Density-matrix bounds for PH₅ and HSSH at infinite separation

A is phosphorane (PH₅). The model geometry is D3h, with these bond lengths in Å: P–H1, P–H2, P–H4 1.43; P–H3, P–H5 1.49. H_A is its Coulomb Hamiltonian in the natural orbitals of a ¹A₁ CASSCF(4,4)/cc-pVDZ solution (C2v labels), with 8 inner orbitals (5 a₁, 2 b₁, 1 b₂) kept full. It is counted from the determinant with occupations |2200⟩, at −343.5227 hartree.
1 (b₂): σ(P–H3, P–H5); P 3p 55%, H3/H5 1s 44%
2 (a₁): mixed; H3/H5 1s 76%, H1/H2/H4 1s 12%
3 (b₂): σ*(P–H3, P–H5); H3/H5 1s 55%, P 3p 44%
4 (a₁): σ*(P–H); P 3s 29%, H1/H2/H4 1s 25%, non-valence 24%

B is disulfane (HSSH). The model geometry is C2, with these bond lengths in Å: S1–S2 2.07; S1–H1, S2–H2 1.36. Angle: H1–S1–S2 98°. Dihedral: H1–S1–S2–H2 −91°. H_B is its Coulomb Hamiltonian in the natural orbitals of a ¹A CASSCF(6,6)/cc-pVDZ solution (C2 labels), with 14 inner orbitals (7 a, 7 b) kept full. It is counted from the determinant with occupations |222000⟩, at −796.2227 hartree.
5 (a): σ(S–H); S 3p 63%, H 1s 34%
6 (b): σ(S–H); S 3p 54%, H 1s 43%
7 (a): σ(S1–S2); S 3p 89%, H 1s 9%
8 (b): σ*(S1–S2); S 3p 77%, S 3s 14%
9 (a): σ*(S–H); H 1s 51%, S 3p 37%
10 (b): σ*(S–H); H 1s 49%, S 3p 45%

E is the lowest energy, in millihartree (mEh), of H = H_A + H_B with 10 electrons, in any spin and shared in any way between these fixed orbitals. This finite model is defined by its integrals in double precision, and its lower bounds say nothing about the continuum. Does a lower bound for the whole equal the sum of those for the parts?

Energy bounds are rounded outwards (lower ones down, upper ones up). The gaps and percentages that follow come from the printed numbers.

⟨H⟩ is linear in the one- and two-electron density matrices (the moments), so its minimum under conditions that every state obeys is a lower bound, here certified in interval arithmetic. The minimizing moments are called the optimum. With annihilators a, occupations n = a†a and their total N, ⟨Y†Y⟩ ≥ 0 for any linear combination Y of monomials aa (D), a†a† (Q) or a†a (G). For aaa (T1) or a†aa (T2), the three-electron terms cancel in ⟨Y†Y + YY†⟩ ≥ 0. T2′ is ⟨Y†Y + CC†⟩ ≥ 0, where C is of type a†aa and Y adds single annihilators to it.

With 4 electrons, A's lowest singlet has the leading weights |2200⟩ 0.979, |1111⟩ 0.0097, |2020⟩ 0.0046, |0220⟩ 0.0027. With 6 electrons, B's lowest singlet has the leading weights |222000⟩ 0.962, |220200⟩ 0.0089, |112011⟩ 0.0080, |202020⟩ 0.0026. H conserves N_A, the number of electrons on A, so each part can be bounded alone at each charge, by DQG from below and full CI from above.
N_A | charges | spins of the trial states | E_A in | E_B in | sum in
2 | PH₅²⁺ + HSSH²⁻ | 0, 0 | [1123.2, 1123.3] | [908.5, 909.0] | [2031.7, 2032.3]
3 | PH₅⁺ + HSSH⁻ | 1/2, 1/2 | [370.0, 373.9] | [209.9, 212.7] | [579.9, 586.6]
4 | PH₅ + HSSH | 0, 0 | [−29.304, −29.222] | [−51.001, −49.083] | [−80.305, −78.305]
5 | PH₅⁻ + HSSH⁺ | 1/2, 1/2 | [550.2, 552.8] | [507.7, 512.0] | [1057.9, 1064.8]
6 | PH₅²⁻ + HSSH²⁺ | 0, 1 | [1475.9, 1476.0] | [1397.9, 1400.5] | [2873.8, 2876.5]
By the same method, the other splits lie above 4412. So −80.305 ≤ E ≤ −78.305, and this model's lowest split is PH₅ + HSSH. T1 and T2′ on each part raise the lower bound to −78.322. The trial energy of PH₅⁺ + HSSH⁻ is 664.905 mEh higher. This transfer energy is not the real species', since the orbitals were optimized for PH₅ + HSSH, and favour those charges. The correlation energy, −E, is thus 78.305 mEh.

Now bound all 10 orbitals together, with spin-averaged moments and only ⟨X(N − 10)⟩ = 0 for X = 1 or a†a. The integer cuts are ⟨(N_A − j)(N_A − j − 1)⟩ ≥ 0 for whole j, which hold since no integer lies between j and j + 1. Gaps are to the numerically exact trial energy, −78.305. The last four columns are rounded, uncertified moments of each optimum.
conditions | E ≥ | gap over correlation energy | seconds | ⟨N_A⟩ | its variance | ⟨H_A⟩ | ⟨H_B⟩
DQ | −2444 | 3021% | 0.2 | 4.000 | −12.000 | −732.2 | −1711.2
DQ, and variance ≥ 0 | −191.1 | 144% | 0.1 | 4.000 | 0.000 | 131.5 | −322.6
DQG | −80.39 | 2.7% | 0.5 | 4.000 | 0.000 | −29.3 | −51.1
DQG+T1 | −78.504 | 0.25% | 1.0 | 4.000 | 0.000 | −29.2 | −49.3
DQG, plus T1 and T2′ on each part | −78.324 | 0.024% | 1.2 | 4.000 | 0.000 | −29.2 | −49.1
DQG+T1+T2′ | −78.322 | 0.022% | 5.7 | 4.000 | 0.000 | −29.2 | −49.1
DQG and integer cuts | −80.39 | 2.7% | 0.4 | 4.000 | 0.000 | −29.3 | −51.0
DQG+T1+T2′ and integer cuts | −78.322 | 0.022% | 5.6 | 4.000 | 0.000 | −29.2 | −49.1

DQ allows a negative variance, which G forbids with Y = N_A − 4.000. Variance ≥ 0 alone brings 95% of G's gain. DQG on the whole is 0.085 mEh (0.11% of the correlation energy) below DQG on the parts. Its occupations are 1.98, 1.98, 0.02, 0.02, 1.97, 1.97, 1.97, 0.03, 0.02, 0.03, against 1.98, 1.98, 0.02, 0.02, 1.98, 1.98, 1.97, 0.03, 0.02, 0.02 in Ψ, the product of the two trial states, each averaged over its spin.

The DQ optimum violates G within one part, for example on orbitals 6 [B: σ(S–H)], 9 [B: σ*(S–H)] and 10 [B: σ*(S–H)]. Take Y₁ = a†₆↑a₉↑ and Y₂ = a†₁₀↑a₉↑.
rounded mean of | Ψ | DQ
Y₁†Y₁ = (1−n₆↑)n₉↑ = n₉↑ − n₆↑n₉↑ | 0.006 | −0.243
Y₂†Y₂ = n₉↑(1−n₁₀↑) = n₉↑ − n₉↑n₁₀↑ | 0.012 | −0.281
Y₁†Y₂ = −n₉↑a†₁₀↑a₆↑ | 0.000 | 0.762
The last column's −0.281 for Y₂ is already impossible, and the cross term makes it worse. For Y = Y₁ − Y₂, ⟨Y†Y⟩ = −0.243 − 0.281 − 2×0.762 = −2.048, against 0.018 in Ψ. Adding this 2×2 block gains next to nothing.